Casimir bounds for spins 1 and 2 on a polyhedron of 6 triangles and 6 pentagons

Sites 1, 3, 5, 8, 10, 12 have spin s = 1; sites 2, 4, 6, 7, 9, 11, 13, 14 have spin s = 2. H = Σ J Sᵢ·Sⱼ over 24 bonds:
J = 4 on 4–6, 4–14, 6–7, 7–9, 9–13, 13–14
J = 1 on the path 1–2–…–6, the path 7–8–…–13, 1–13, 1–14, 2–8, 3–6, 5–11, 7–10, 12–14
Bound E₀, the lowest of its 2.8×10⁸ energies, by splitting H into solvable pieces.

Bounds are rounded outwards (lower ones down, upper ones up). Gaps, the slack and its shares come from the printed numbers.

If H is a sum of pieces, E₀ is at least the sum of their lowest eigenvalues. S(A) sums the spins on the sites A, so S(A)² = Σ s(s+1) + 2Σ Sᵢ·Sⱼ. Two such spins of sizes a and b, coupled to c (written a ⊗ b → c), have S(A)·S(B) = [c(c+1) − a(a+1) − b(b+1)]/2. Images are under the 12 symmetries generated by (3 8)(4 9)(5 10)(6 7)(13 14), (1 3 8)(4 7 13)(5 10 12)(6 9 14) and (1 5 8 12 3 10)(2 11)(4 7 13)(6 9 14).

Minimizing each bond, E₀ ≥ −18×1×(2 + 1) − 6×4×2×(2 + 1) = −198. That would need S₄·S(3,5,6,14) = −2×3 − 2×6 = −18, below its minimum −14.

A star is a site with some of its neighbours. A linear program shares the couplings among stars:
  S₂·S(1,3,8) ≥ −2×(3 + 1) = −8; likewise S₁₁·S(5,10,12)
  S₄·S(3,6,14) ≥ −2×(5 + 1) = −12 [12 images]
Pairs in several pieces get their full J: 4×1 = 4 on 4–6, 4–14 (and pairs equivalent by symmetry). So E₀ ≥ −2×8 − 12×12 = −160. No weights do better: ⟨Sᵢ·Sⱼ⟩ = −8/3 on 1–2, 2–3, 2–8, 5–11, 10–11, 11–12; −2 on 1–13, 1–14, 3–4, 3–6, 4–5, 5–6, 7–8, 7–10, 8–9, 9–10, 12–13, 12–14; −6 on 4–6, 7–9, 13–14; −4 on 4–14, 6–7, 9–13 obeys all such inequalities at this energy. But it makes S(1,13,14)² = 14 + 2×(−2×2 − 6) = −6, below its minimum 0.

Adding triangles:
  S₂·S(1,3,8) ≥ −2×(3 + 1) = −8; likewise S₁₁·S(5,10,12)
  0.5 S(1,13,14)² ≥ 0; likewise S(3,4,6)², S(4,5,6)², S(7,8,9)², S(7,9,10)² and S(12,13,14)²
  S₄·S(6,14) ≥ −2×(4 + 1) = −10; likewise S₆·S(4,7), S₇·S(6,9), S₉·S(7,13), S₁₃·S(9,14) and S₁₄·S(4,13)
  2 S₄·S₁₄ ≥ −2×2×(2 + 1) = −12; likewise S₆·S₇ and S₉·S₁₃
Pairs in several pieces get their full J: 4×1 = 4 on 4–6; 2 + 2×1 = 4 on 4–14 (and pairs equivalent by symmetry). Subtract the squares' s(s+1) terms, 6×6 + 3×2 = 42. So E₀ ≥ −2×8 − 6×10 − 3×12 − 42 = −154. Bicliques such as S(1,12)·S(13,14) gain nothing.

S(A)², S(B)² and S(A)·S(B) commute, so mixed pieces are solvable too, bonded or not:
  −(4/47) S(4,14)·S(1,2,3,8) + (3/47) S(4,14)² + (4/235) S(1,2,3,8)² is least at 3 ⊗ 5 → 8: −(4/47)×15 + (3/47)×12 + (4/235)×30 = 0 [6 images]
  −(6/47) S₄·S(1,2,3,13) + (2/47) S(1,2,3,13)² is least at 2 ⊗ 3 → 5: −(6/47)×6 + (2/47)×12 = −12/47 [12 images]
  (18/47) S₁·S(2,13,14) + (3/47) S(2,13,14)² is least at 1 ⊗ 3 → 2: (18/47)×(−4) + (3/47)×12 = −36/47 [6 images]
  (41/235) S₂·S(1,3,8) − (32/235) S(1,3,8)² is least at 2 ⊗ 3 → 1: (41/235)×(−8) − (32/235)×12 = −712/235 [2 images]
  (25/47) S₄·S(3,6,14) + (5/47) S(3,6,14)² is least at 2 ⊗ 5 → 3: (25/47)×(−12) + (5/47)×30 = −150/47 [12 images]
  (38/47) S₄·S(6,14) − (4/47) S(6,14)² is least at 2 ⊗ 4 → 2: (38/47)×(−10) − (4/47)×20 = −460/47 [6 images]
Pairs in several pieces get their full J: 18/47 + 41/235 + 4×4/47 + 3×8/235 = 1 on 1–2; 2×4/47 + 3×8/235 − 64/235 = 0 on 1–3; 10/47 − 4/47 − 6/47 = 0 on 1–4; 4/47 − 4/47 = 0 on 1–6; 25/47 + 18/47 + 10/47 + 4/47 − 4/47 − 6/47 = 1 on 1–13; 6/47 + 4/47 − 4/47 − 6/47 = 0 on 2–4; 2×38/47 + 4×25/47 + 2×6/47 = 4 on 4–6, 4–14; 2×10/47 − 2×6/47 − 8/47 = 0 on 4–7 (and pairs equivalent by symmetry). Subtract the squares' s(s+1) terms, (1074/235)×6 + (84/47)×2 = 7284/235. So E₀ ≥ −12×12/47 − 6×36/47 − 2×712/235 − 12×150/47 − 6×460/47 − 7284/235 = −33308/235.

Any state's mean energy bounds E₀ from above. A collinear state with 2, 4, 7, 11, 13 down frustrates 1–14, 3–6, 5–6, 8–9, 9–10, 12–14 and gives −6×16 − 12×2 + 6×2 = −108. In a coupled state Sᵢ acts as gᵢS(A) (projection theorem), with g = 1 at first. Joining A to B adds the energy K times the product S(A)·S(B), where K = Σ J gᵢgⱼ over the bonds between them:
  Align S(1,3,8) to 3: g = 1/3.
  Align S(4,13) to 4: g = 1/2.
  Align S(5,10,12) to 3: g = 1/3.
  Align S(6,9) to 4: g = 1/2.
  S(5,10,12) with S₁₁, 3 ⊗ 2 → 1: product (2 − 12 − 6)/2 = −8, K = 3×1×(1/3) = 1, energy −8; g scales by (12 − 8)/2 = 2 and −1.
  S₂ with S(5,10,11,12), 2 ⊗ 1 → 3: product (12 − 6 − 2)/2 = 2, K = 0, energy 0; g scales by (6 + 2)/12 = 2/3 and 1/3.
  S(1,3,8) with S(2,5,10,11,12), 3 ⊗ 3 → 0: product (0 − 12 − 12)/2 = −12, K = 3×1×(1/3)×(2/3) = 2/3, energy −8.
  S(6,9) with S₇, 4 ⊗ 2 → 2: product (6 − 20 − 6)/2 = −10, K = 2×4×(1/2) = 4, energy −40; g scales by (20 − 10)/6 = 5/3 and −2/3.
  S(4,13) with S₁₄, 4 ⊗ 2 → 2: product (6 − 20 − 6)/2 = −10, K = 2×4×(1/2) = 4, energy −40; g scales by (20 − 10)/6 = 5/3 and −2/3.
  S(4,13,14) with S(6,7,9), 2 ⊗ 2 → 0: product (0 − 6 − 6)/2 = −6, K = 2×4×(5/6)×(5/6) = 50/9, energy −100/3.
So E₀ ≤ −2×8 − 2×40 − 100/3 = −388/3, with S = 0.

method | certified E₀ | relative gap to −132.80
24 bonds | ≥ −198.00 | 49%
+ 98 stars | ≥ −160.00 | 20%
+ 6 triangles | ≥ −154.00 | 16%
+ 3 bicliques | ≥ −154.00 | 16%
44 pieces as above | ≥ −141.74 | 6.7%
SDP, ⟨O†O⟩ ≥ 0 for O linear in the spins (14 moments, <0.1 s) | ≥ −166.29 | 25%
SDP, O quadratic (426 moments, 0.4 s) | ≥ −133.63 | 0.63%
collinear | ≤ −108.00 | 19%
coupled | ≤ −129.33 | 2.6%
matrix-product state (80 multiplets kept, S = 0, 6 s) | ≤ −132.80 | 0

Uncertified ⟨Sᵢ·Sⱼ⟩, averaged over images, in the matrix-product state (coupled state in brackets): −2.66 (−2.67) on 1–2, −0.04 (0.00) on 1–13, −4.84 (−4.72) on 4–6, −4.86 (−4.72) on 4–14. The last split's slack, −132.8 + 141.74 = 8.94, divides among its pieces by how far their means in that state (from unrounded correlations) exceed their minima:
piece | mean | minimum | share with images
(25/47) S₄·S(3,6,14) + (5/47) S(3,6,14)² | −2.906 | −150/47 | 38%
(38/47) S₄·S(6,14) − (4/47) S(6,14)² | −9.49 | −460/47 | 20%
(18/47) S₁·S(2,13,14) + (3/47) S(2,13,14)² | −0.52 | −36/47 | 17%
−(6/47) S₄·S(1,2,3,13) + (2/47) S(1,2,3,13)² | −0.162 | −12/47 | 13%
−(4/47) S(4,14)·S(1,2,3,8) + (3/47) S(4,14)² + (4/235) S(1,2,3,8)² | 0.18 | 0 | 12%
(41/235) S₂·S(1,3,8) − (32/235) S(1,3,8)² | −3.015 | −712/235 | <0.5%